An organic radical with 19 nuclei, in a field

An electron spin 1/2 has H = 80 Sᶻ + Σ A S·I (model values, MHz) with 1 × ¹⁴N (I = 1, A = 60), 2 × ¹⁹F (I = 1/2, A = 30), 2 × ²H (I = 1, A = 12), 3 × ¹H (I = 1/2, A = 8), 9 × ¹H (I = 1/2, A = 4) and 2 × ¹⁹F (I = 1/2, A = −10). Bound the lowest energy E at M = Sᶻ + Σ Iᶻ = −17/2, 1/2 and 7/2.

Bounds are rounded outwards (lower ones down, upper ones up), and the pieces' minima and the coefficients in Hψ/ψ are rounded down. Gains and percentages come from the printed bounds.

A star of bonds has no sign problem, so by Perron–Frobenius each group's total spin K is maximal in the lowest state, K = (1, 1, 2, 3/2, 9/2, 1). Give each a piece A S·K + βSᶻ − μm, with m = Sᶻ + Kᶻ. These sum to H − μM if Σβ = 80 + 5μ, and then E ≥ μM + the sum of their minima. Their lower Breit–Rabi levels are −A/4 − μm − ½√(A²(K+½)² + 2Aβm + β²), or AK/2 ± β/2 − μm in the stretched states m = ±(K+½). With μ = 0, β = (47, 24, 4, 5, 0, 0) gives E ≥ −72.291 − 36.315 − 19.279 − 11.500 − 11.000 − 5.000 = −155.385 at every M.

Barta's bound is E ≥ min Hψ/ψ for any ψ > 0, with the off-diagonal elements made negative. View a group as 2K qubits with n up, and take ψ = Π zⁿ. To the diagonal energy, flip-flops add −Σ|A|z(2K − n)/2 with the electron up, and −Σ|A|n/(2z) with it down.

M = −17/2. The basis state Sᶻ = −1/2, Kᶻ = (1, 0, −2, −3/2, −9/2, −1) gives E ≤ −(80 + 60×1 − 12×2 − 8×3/2 − 4×9/2 + 10×1)/2 = −48. With μ = −6 the minima are:
  A = 60, β = 18, at m = −1/2: −15 − 3 − ½√(90² − 1080 + 18²) ≥ −60.849
  A = 30, β = 9, at m = −1/2: −7.5 − 3 − ½√(45² − 270 + 9²) ≥ −31.925
  A = 12, β = 15, at m = −3/2: −3 − 9 − ½√(30² − 540 + 15²) ≥ −24.094
  A = 8, β = 6, at m = −1: −2 − 6 − ½√(16² − 96 + 6²) ≥ −15.000
  A = 4, β = 14, at m = −4: −1 − 24 − ½√(20² − 448 + 14²) ≥ −31.083
  A = −10, β = −12, at m = −1/2: 2.5 − 3 − ½√(15² − 120 + 12²) ≥ −8.390
So E ≥ −60.849 − 31.925 − 24.094 − 15.000 − 31.083 − 8.390 + 51 = −120.341. With z = (1.05, 0.669, 0.191, 0.12, 0.0564, 1), Hψ/ψ is at least:
  electron up, Σn = 2: −127.11 + 61.5n₁ + 25.035n₂ + 7.146n₃ + 4.48n₄ + 2.112n₅, least at (0, 0, 0, 0, 0, 2): −127.11
  electron down, Σn = 3: 27 − 58.572n₁ − 37.422n₂ − 37.414n₃ − 37.334n₄ − 37.461n₅, least at (2, 0, 0, 0, 1, 0): −127.605
So E ≥ −127.605 by Barta. Diagonalizing 74 states certifies [−82.940, −82.939], with ⟨Kᶻ⟩ ≈ (0.15, −0.21, −1.63, −1.37, −4.41, −0.90).

M = 1/2. The basis state Sᶻ = −1/2, Kᶻ = (1, 1, 2, 3/2, −7/2, −1) gives E ≤ −(80 + 60×1 + 30×1 + 12×2 + 8×3/2 − 4×7/2 + 10×1)/2 = −101. With μ = −1.7 the minima are:
  A = 60, β = 25, at m = 1/2: −15 + 0.85 − ½√(90² + 1500 + 25²) ≥ −64.710
  A = 30, β = 12.5, at m = 1/2: −7.5 + 0.85 − ½√(45² + 375 + 12.5²) ≥ −31.930
  A = 12, β = 10, at m = 3/2: −3 + 2.55 − ½√(30² + 360 + 10²) ≥ −18.890
  A = 8, β = 8, at m = 0: −2 − ½√(16² + 8²) ≥ −10.945
  A = 4, β = 20, at m = −2: −1 − 3.4 − ½√(20² − 320 + 20²) ≥ −15.355
  A = −10, β = −4, at m = −3/2 (stretched): −5 + 2 − 2.55 ≥ −5.550
So E ≥ −64.710 − 31.930 − 18.890 − 10.945 − 15.355 − 5.550 − 0.85 = −148.23. With z = (1.4, 1.4, 1.4, 1.4, 3.8, 1), Hψ/ψ is at least:
  electron up, Σn = 11: −281.8 + 72n₁ + 36n₂ + 14.4n₃ + 9.6n₄ + 9.6n₅, least at (0, 0, 0, 3, 6, 2): −195.4
  electron down, Σn = 12: 27 − 51.429n₁ − 25.715n₂ − 10.286n₃ − 6.858n₄ − 2.527n₅, least at (2, 2, 4, 3, 1, 0): −191.533
So E ≥ −195.4 by Barta. Diagonalizing 1046 states certifies [−115.43, −115.42], with ⟨Kᶻ⟩ ≈ (0.87, 0.89, 1.66, 1.07, −2.64, −0.95).

M = 7/2. The basis state Sᶻ = −1/2, Kᶻ = (1, 1, 2, 3/2, −1/2, −1) gives E ≤ −(80 + 60×1 + 30×1 + 12×2 + 8×3/2 − 4×1/2 + 10×1)/2 = −107. With μ = −1.1 the minima are:
  A = 60, β = 35, at m = 1/2: −15 + 0.55 − ½√(90² + 2100 + 35²) ≥ −67.894
  A = 30, β = 17.5, at m = 1/2: −7.5 + 0.55 − ½√(45² + 525 + 17.5²) ≥ −33.672
  A = 12, β = 6, at m = 1/2: −3 + 0.55 − ½√(30² + 72 + 6²) ≥ −18.325
  A = 8, β = 5, at m = 1: −2 + 1.1 − ½√(16² + 80 + 5²) ≥ −10.400
  A = 4, β = 14, at m = 0: −1 − ½√(20² + 14²) ≥ −13.207
  A = −10, β = −3, at m = −1/2: 2.5 − 0.55 − ½√(15² − 30 + 3²) ≥ −5.192
So E ≥ −67.894 − 33.672 − 18.325 − 10.400 − 13.207 − 5.192 − 3.85 = −152.54. With z = (1.5, 1.5, 1.7, 3.1, 7.2, 1), Hψ/ψ is at least:
  electron up, Σn = 14: −379.6 + 75n₁ + 37.5n₂ + 16.2n₃ + 16.4n₄ + 16.4n₅, least at (0, 0, 4, 3, 5, 2): −183.6
  electron down, Σn = 15: 27 − 50n₁ − 25n₂ − 9.53n₃ − 5.291n₄ − 2.278n₅, least at (2, 2, 4, 3, 4, 0): −186.105
So E ≥ −186.105 by Barta. Diagonalizing 791 states certifies [−120.86, −120.85], with ⟨Kᶻ⟩ ≈ (0.90, 0.92, 1.80, 1.27, −0.01, −0.96).

Each bound's distance from the upper end of E's enclosure, relative to that end's gain below the basis state. The last two bounds optimize a log ψ that is quadratic in the n's:
M | gain | pieces | Barta | quadratic, lower | quadratic, upper
−17/2 | 34.939 | 107% | 128% | −84.06 (3.2%) | −82.906 (0.094%)
1/2 | 14.42 | 228% | 555% | −119.51 (28%) | −115.20 (1.5%)
7/2 | 13.85 | 229% | 471% | −124.64 (27%) | −120.72 (0.94%)